A one-dimensional cluster A₂B with contact forces

The real line holds two bosons A of mass 2 and one particle B of mass 3. H = Σpᵢ²/2mᵢ + Σgᵢⱼδ(xᵢ − xⱼ) over three pairs (ħ = 1), where g(AA) = −1 and g(AB) = −1. Is A₂B stable, and where is the bottom E of its spectrum?

Decimal bounds, including those on the margin of stability, are rounded outwards (lower ones down, upper ones up). Percentages come from the printed bounds.

A pair of reduced mass μ has the cusp exp(−κ|x|), with κ = −μg: κ(AA) = 1 × 1 = 1 and κ(AB) = 1 × 6/5 = 6/5. So A₂ is bound at −½ × 1 × 1 = −1/2 and AB is bound at −½ × 6/5 × 1 = −3/5.

Hall–Post: the internal kinetic energy is the sum of the pairs' relative ones with weights (mᵢ + mⱼ)/7, and each weight divides that pair's energy. That gives E ≥ −(1/2)/(4/7) − 2 × (3/5)/(5/7) = −511/200 = −2.55500.

Barta: E is at least the least Hψ/ψ of any positive ψ. The product ψ of the three cusps cancels every δ, and decays in each gap at the rate a = Σκ of the pairs spanning it. With vᵢ = −∂ᵢ ln ψ/mᵢ, the two orderings up to reflection have
ordering | a | v | Hψ/ψ = −Σ½mv² | probability
AAB | 11/5, 12/5 | −11/10, −1/10, 4/5 | −121/100 − 1/100 − 24/25 = −109/50 | 11/17
ABA | 11/5, 11/5 | −11/10, 0, 11/10 | −121/100 − 121/100 = −121/50 | 6/17
The least value, in ABA, proves E ≥ −121/50 = −2.42000. The probabilities go as 1/Πa, halved for ABA with no separate mirror image, and averaging gives E ≤ −77/34 ≤ −2.26470.

The v need not be a gradient. Squaring ∂ᵢ + mᵢvᵢ proves E ≥ −max Σ½mv² whenever the separation speeds of two neighbours, before and after their exchange, add up to at least −2g: 2 for AA and 2 for AB. The optimum rounds to this, with v reversed and negated in mirror images.
ordering | v | Σ½mv²
AAB | −1.12, −0.12, 0.82 | 2.2774
ABA | −1.06, 0, 1.06 | 2.2472
In AAB, for instance, AA has 2 × 1 = 2 and AB has 0.94 + 1.06 = 2 with ABA. Hence E ≥ −2.2774.

For an upper bound, let the rate in a gap depend freely on the two groups that it separates: a = 2.2 for A–AB and 2.4 for B–A₂.
ordering | probability | v | Σ½mv² | contacts Σga
AAB | 0.6471 | −1.1, −0.1, 0.8 | 2.180 | −2.2 − 2.4 = −4.6
ABA | 0.3529 | −1.1, 0, 1.1 | 2.420 | −2.2 − 2.2 = −4.4
The unrounded entries give E ≤ −2.26470, and sums of 3, 8 and 24 such functions, with identical particles told apart and then symmetrized, give −2.26547, −2.26558 and −2.26567 (0.31 s).

Against E ≤ −2.26567, relative gaps are 13% for Hall–Post, 6.8% for Barta and 0.028% for the unrounded v, whose bound is −2.26630 (4 ms). Uncertified, the optimum's multipliers (and the trial state) give probability 0.634 (0.639) to AAB and 0.366 (0.361) to ABA, while ⟨δ⟩ is 1.41 (1.41) for AA and 1.56 (1.56) for AB.

Thresholds are −3/5 for A + AB and −1/2 for B + A₂. So A₂B is stable, by at least 1.66567 and at most 1.66630, against A + AB.